Bazley's bounds for a two-electron quantum dot, with truncated Coulomb repulsion

Two electrons in ℝ² have H = ½(p₁² + p₂² + r₁² + r₂²) + V in oscillator units, with V = 5/(1 + r) at distance r. E is the lowest level with relative angular momentum 4 (a singlet) and an unexcited centre of mass.

Bounds are rounded outwards (lower ones down, upper ones up). Gaps come from the printed numbers.

Write the state as f(r) times the free r⁴ exp(−r²/4). On f, H = 6 + K + V, and means ⟨…⟩ have the weight r⁹ exp(−r²/2). Here Krᵏ = k rᵏ − k(k + 8) rᵏ⁻², so Kr² = −20 + 2r² and Kr⁴ = −48r² + 4r⁴. ⟨Krᵏ⟩ = 0 and ⟨r⟩ = μ = (315/128)√(π/2) ≈ 3.084328 give ⟨r²⟩ = 10, ⟨r³⟩ = 11μ, ⟨r⁴⟩ = 120, ⟨r⁵⟩ = 143μ, ⟨r⁶⟩ = 1680, ⟨r⁷⟩ = 2145μ, ⟨r⁸⟩ = 26880 and ⟨r⁹⟩ = 36465μ.

K has eigenfunctions f₀ = 1, f₁ = 1 − (1/10)r² and f₂ = 1 − (1/5)r² + (1/120)r⁴, at 0, 2 and 4, and ⟨f₁²⟩ = ⟨1 − (1/5)r² + (1/100)r⁴⟩ = 1 − 2 + 6/5 = 1/5 and ⟨f₂²⟩ = ⟨1 − (2/5)r² + (17/300)r⁴ − (1/300)r⁶ + (1/14400)r⁸⟩ = 1 − 4 + 34/5 − 28/5 + 28/15 = 1/15. If P projects on the first n, Schwarz's inequality gives Bazley's V ≥ P(PV⁻¹P)⁻¹P. K plus this smaller operator is an n × n matrix with all other levels untouched, so its levels are lower bounds. V⁻¹ = (1 + r)/5 needs
⟨f₀|1 + r|f₀⟩ = ⟨1 + r⟩ = 1 + μ
⟨f₀|1 + r|f₁⟩ = ⟨1 + r − (1/10)r² − (1/10)r³⟩ = 1 + μ − 1 − (11/10)μ = −(1/10)μ
⟨f₁|1 + r|f₁⟩ = ⟨1 + r − (1/5)r² − (1/5)r³ + (1/100)r⁴ + (1/100)r⁵⟩ = 1/5 + (23/100)μ
⟨f₀|1 + r|f₂⟩ = ⟨1 + r − (1/5)r² − (1/5)r³ + (1/120)r⁴ + (1/120)r⁵⟩ = −(1/120)μ
⟨f₁|1 + r|f₂⟩ = ⟨1 + r − (3/10)r² − (3/10)r³ + (17/600)r⁴ + (17/600)r⁵ − (1/1200)r⁶ − (1/1200)r⁷⟩ = −(43/1200)μ
⟨f₂|1 + r|f₂⟩ = ⟨1 + r − (2/5)r² − (2/5)r³ + (17/300)r⁴ + (17/300)r⁵ − (1/300)r⁶ − (1/300)r⁷ + (1/14400)r⁸ + (1/14400)r⁹⟩ = 1/15 + (137/1600)μ.
Normalized, V⁻¹ ≈ [[0.8169, −0.1379, −0.01991], [−0.1379, 0.9094, −0.1914], [−0.01991, −0.1914, 0.9923]], which is inverted before rounding.
n = 1 gives the level 5/(1 + μ) ≈ 1.224 < 2, so E − 6 ≥ 1.224.
For n = 2, inverting and adding K gives [[1.2564, 0.1906], [0.1906, 3.1285]], with lowest eigenvalue 2.19245 − √(0.93605² + 0.1906²) ≈ 1.237 < 4, so E − 6 ≥ 1.237.
For n = 3, inverting and adding K gives [[1.2604, 0.2048, 0.0648], [0.2048, 3.1795, 0.2316], [0.0648, 0.2316, 5.0538]], with lowest eigenvalue 1.238 < 6, so E − 6 ≥ 1.238.

Rayleigh–Ritz in the same functions gives upper bounds. Here are the bounds on E − 6, with gaps relative to V's shift of this level, about 1.24.
n | lower | upper | gap
1 | 1.224 | 1.262 | 3.1%
2 | 1.2371 | 1.2394 | 0.19%
4 | 1.23855 | 1.23870 | 0.012%
8 | 1.2386673 | 1.2386741 | 0.00055%
16 | 1.23867323 | 1.23867346 | 1.9×10⁻⁵%
32 | 1.2386734347 | 1.2386734402 | 4.4×10⁻⁷%
Altogether 7.2386734347 ≤ E ≤ 7.2386734402.